Lehmann's bounds on two ¹Σ⁺ levels of LiHeH⁴⁺ (line with spacings R and 5R/4, R = 1.25 bohr)

Two electrons move in the continuum around fixed nuclei: H, He and Li lie on a line in that order, with spacings R and 5R/4, where R = 1.25. In atomic units Ĥ = h₁ + h₂ + 1/r₁₂, with h = −∇²/2 − 1/r_H − 2/r_He − 3/r_Li. Energies omit the nuclear repulsion, 2/1.25 + 6/1.5625 + 3/2.8125 ≈ 6.507. The point group is C∞v, of whose rotations about the z axis only multiples of 45° are used to sort the states. In the sector ¹Σ⁺ (totally symmetric), the levels are E₀ ≤ E₁ ≤ …, with each multiplet counted once. Enclose the lowest few together.

Energy bounds are rounded outwards (lower ones and ρ down, upper ones up), and certified gaps are rounded up. The height above E₀ and its percentage come from the printed bounds.

The states of h below −0.92 are counted by the eigenvalues above 1 of its Birman–Schwinger kernel. Expanding that in 1950 Sturmians, with a bound on the rest, shows that eigenvalue number 28 is at most 0.977, so there are only 27: 9×σ + 5×π + 3×δ + φ. Gaussian orbitals |i⟩ approximate those, and 2×π + 3×σ more allow for correlation. Bounds on their residuals prove h ≥ Σ eᵢ|i⟩⟨i| − 0.92(1 − P), where P projects on all 34. These are the main ones used below, with their radius about the centre of charge, their mean inverse distance from each kind of centre (which shows where they sit) and their e:

orbital | √⟨r²⟩ | ⟨1/r_H⟩ | ⟨1/r_He⟩ | ⟨1/r_Li⟩ | e
1σ | 1.09 | 0.37 | 0.70 | 2.91 | −6.180
2σ | 0.992 | 0.79 | 2.08 | 0.79 | −4.582
3σ | 1.80 | 1.21 | 0.85 | 0.62 | −2.656
4σ | 2.1 | 0.35 | 0.55 | 0.78 | −2.237
5σ | 2.2 | 0.48 | 0.76 | 0.67 | −2.009
6σ | 2.6 | 0.63 | 0.54 | 0.55 | −1.426

Without repulsion a configuration has its bare energy, the sum of its e. A state with an electron outside P is only known to lie above −6.180 − 0.92 = −7.100, a ceiling on every bound from these orbitals. Bazley's projection restores part of the repulsion: by Cauchy–Schwarz, 1/r₁₂ is at least the operator that is (Q r₁₂ Q)⁻¹ on a set Q of configurations and 0 elsewhere, so that replacement lowers every level.

Alone in Q, a configuration is lifted by 1/⟨r₁₂⟩, which is less than its true ⟨1/r₁₂⟩, while the others stay at their bare energies. The lowest few are:

sector | configuration | bare | ⟨r₁₂⟩ | bare + 1/⟨r₁₂⟩ | ⟨1/r₁₂⟩
¹Σ⁺ | (1σ)² | −6.180 − 6.180 = −12.360 | 0.7702 | −11.06 | 1.80
¹Σ⁺ | 1σ 2σ | −6.180 − 4.582 = −10.762 | 1.580 | −10.13 | 0.835
¹Σ⁺ | (2σ)² | −4.582 − 4.582 = −9.164 | 1.078 | −8.24 | 1.30
¹Σ⁺ | 1σ 3σ | −6.180 − 2.656 = −8.836 | 2.300 | −8.40 | 0.636
¹Σ⁺ | 1σ 4σ | −6.180 − 2.237 = −8.417 | 1.895 | −7.89 | 0.727
¹Σ⁺ | 1σ 5σ | −6.180 − 2.009 = −8.189 | 2.062 | −7.70 | 0.685
¹Σ⁺ | 1σ 6σ | −6.180 − 1.426 = −7.606 | 2.873 | −7.26 | 0.532

That projection supplies a ρ ≤ Eₙ. Take the lowest n Ritz functions ψ of K correlated Gaussians, with upper bounds λ and residuals r = (Ĥ − λ)ψ. If their matrix of (Ĥ − x)(Ĥ − ρ) has k negative eigenvalues, then at least k levels lie between x and ρ, so Eₙ₋ₖ > x. That is Lehmann's bound. Even with half its kinetic energy, h is certified to stay above −11.9. So with T the electrons' kinetic energy and any s > 0, Ĥ + c ≥ (T + s)/2 for c = 23.8 + s/2. Dividing the product by Ĥ + c gives a weighted bound, in which (ρ + c)μ takes the place of ‖r‖² when x is near λ, for a certified μ ≥ 2⟨r|(T + s)⁻¹|r⟩. For comparison, "one by one" estimates the gap from applying that to single functions from the top down, each taking as its ρ the better of the result for the level above and Bazley's bound on it.

¹Σ⁺ has 12·13/2 (σ⊗σ) + 7·8/2 (π⊗π) + 3·4/2 (δ⊗δ) + 1·2/2 (φ⊗φ) = 113 configurations. With Q made from the lowest orbitals:

orbitals | size of Q | E₀ ≥ | E₁ ≥ | E₂ ≥
1 | 1 | −11.062 | −10.762 | −9.164
2 | 3 | −11.043 | −10.062 | −8.836
4 | 4 | −11.039 | −10.062 | −8.836
5 | 7 | −11.035 | −10.032 | −8.417
7 | 16 | −11.005 | −10.025 | −8.353
12 | 25 | −10.998 | −10.014 | −8.335
18 | 47 | −10.991 | −10.011 | −8.331
27 | 67 | −10.988 | −10.011 | −8.330
30 | 83 | −10.967 | −9.992 | −8.313
34 | 113 | −10.895 | −9.967 | −8.309

Take n = 2, ρ = −8.309, s = 5 and c = 26.3. In brackets is each Ritz value's gap to its weighted lower bound, with both rounded outwards:

K | λ₀ | λ₁ | seconds
8 | −10.711 (1.014) | −9.789 (1.899) | 0.3
16 | −10.769 (0.251) | −9.861 (0.649) | 0.7
32 | −10.781 (0.057) | −9.891 (0.132) | 1.6
64 | −10.7839 (0.0062) | −9.896 (0.019) | 3.8
128 | −10.78421 (0.00060) | −9.8967 (0.0018) | 11
256 | −10.784240 (0.000053) | −9.89682 (0.00016) | 46

At K = 256, the certified gaps compare with the estimates from the matrix's diagonal alone:

level | ‖r‖²/(ρ − λ) | unweighted gap | μ(ρ + c)/(ρ − λ) | weighted gap | one by one
E₀ | 0.421/2.475240 ≈ 0.17 | 0.18 | 7.17×10⁻⁶·17.991/2.475240 ≈ 5.2×10⁻⁵ | 0.000053 | 0.00013
E₁ | 0.455/1.58782 ≈ 0.29 | 0.29 | 1.34×10⁻⁵·17.991/1.58782 ≈ 0.00015 | 0.00016 | 0.00015

level | leading configurations (uncertified) | best enclosure | height above E₀
E₀ | (1σ)² 86%, 1σ 2σ 12% | [−10.784293, −10.784240] | —
E₁ | 1σ 2σ 85%, (1σ)² 11% | [−9.89698, −9.89682] | [0.887260, 0.887473] (±0.012%)